Quantum Max Cut on a graph with 8 vertices and 17 edges, with weights

On 8 qubits, hᵢⱼ = (1 − SWAPᵢⱼ)/2 projects on a singlet. Bound the top eigenvalue λ of Σ w hᵢⱼ over the 17 edges:
w = 2 on 1–2, 1–6, 2–3, 2–5, 2–7, 2–8, 3–6, 5–6, 6–7, 6–8
w = 1 on 1–4, 2–4, 3–4, 4–5, 4–6, 4–7, 4–8

Bounds are rounded outwards (lower ones down, upper ones up). Percentages come from the printed bounds, and the share of λ that the cut achieves is rounded down.

Any state's score bounds λ from below. A maximum cut, {1,3,5,7,8} | {2,4,6}, misses 2–4, 4–6, and scores 25/2 as a product state. Singlets on the matching 1–4, 2–8, 6–7 leave 1/4 on the other edges, and score 5 + 22/4 = 10.5.

From above, a star of d edges has Σh ≤ (d+1)/2, so the positive parts of 2⟨h⟩ − 1 form a fractional matching. Its dual, yᵢ + yⱼ ≥ w with y = 2 on {2,6} and 1 on {4} (0 elsewhere), gives λ ≤ (27 + 5)/2 = 16.

Squares of Hermitian operators are nonnegative, and expand by h² = h and {hᵢⱼ, hᵢₖ} = (hᵢⱼ + hᵢₖ − hⱼₖ)/2. Images are under the 240 symmetries generated by (7 8), (5 7), (3 5), (2 6) and (1 3).
  (3 − (h₁₂ + h₂₃ + h₂₄ + h₂₅ + h₂₇ + h₂₈))² ≤ 9 − 2.5(h₁₂ + h₂₃ + h₂₄ + h₂₅ + h₂₇ + h₂₈) − 0.5(h₁₄ + h₃₄ + h₄₅ + h₄₇ + h₄₈) (non-edges dropped), weight 2, 2 images
  (3 − (h₁₄ + h₃₄ + h₄₅ + h₄₇ + h₄₈) − 2(h₂₄ + h₄₆))² ≤ 9 − (h₁₄ + h₂₄ + h₃₄ + h₄₅ + h₄₆ + h₄₇ + h₄₈ + h₁₂ + h₁₆ + h₂₃ + h₂₅ + h₂₇ + h₂₈ + h₃₆ + h₅₆ + h₆₇ + h₆₈) (non-edges dropped), weight 1
The weighted sum is ≥ 0, with constant 2×2×9 + 9 = 45. Dropping non-edges, each coefficient of −h should reach 3w:
  10 edges like 1–2: 2×2.5 + 1 = 6
  1–4, 3–4, 4–5, 4–7, 4–8: 2×2×0.5 + 1 = 3
  2–4, 4–6: 2×2.5 + 1 = 6
So λ ≤ 45/3 = 15.

An eigenstate of total spin 1 attains this, so λ = 15 exactly, and the stars are 6.7% off. At level k of a hierarchy, a semidefinite program finds the best sum of squares of degree-k polynomials in Paulis or swaps:
  Pauli level 1 (5 moments): λ ≤ 24.0001, 60% off
  swap level 1 (14 moments): λ ≤ 15.00001, <0.001% off

Total spin 4 scores 0. For each lower total spin S, the top eigenvalue, and its bound from swap level 1 with ⟨hS²⟩ = S(S+1)⟨h⟩ imposed:
  S = 3, irrep [7,1], dimension 8 − 1 = 7: 7.5; bound 7.501
  S = 2, irrep [6,2], dimension 28 − 8 = 20: 13; bound 13.001
  S = 1, irrep [5,3], dimension 56 − 28 = 28: 15; bound 15.001
  S = 0, irrep [4,4], dimension 70 − 56 = 14: 12.5; bound 12.501
Only S = 1 has a bound reaching λ.

By the printed squares alone, the cut achieves 12.5/15 ≥ 83.3% of λ.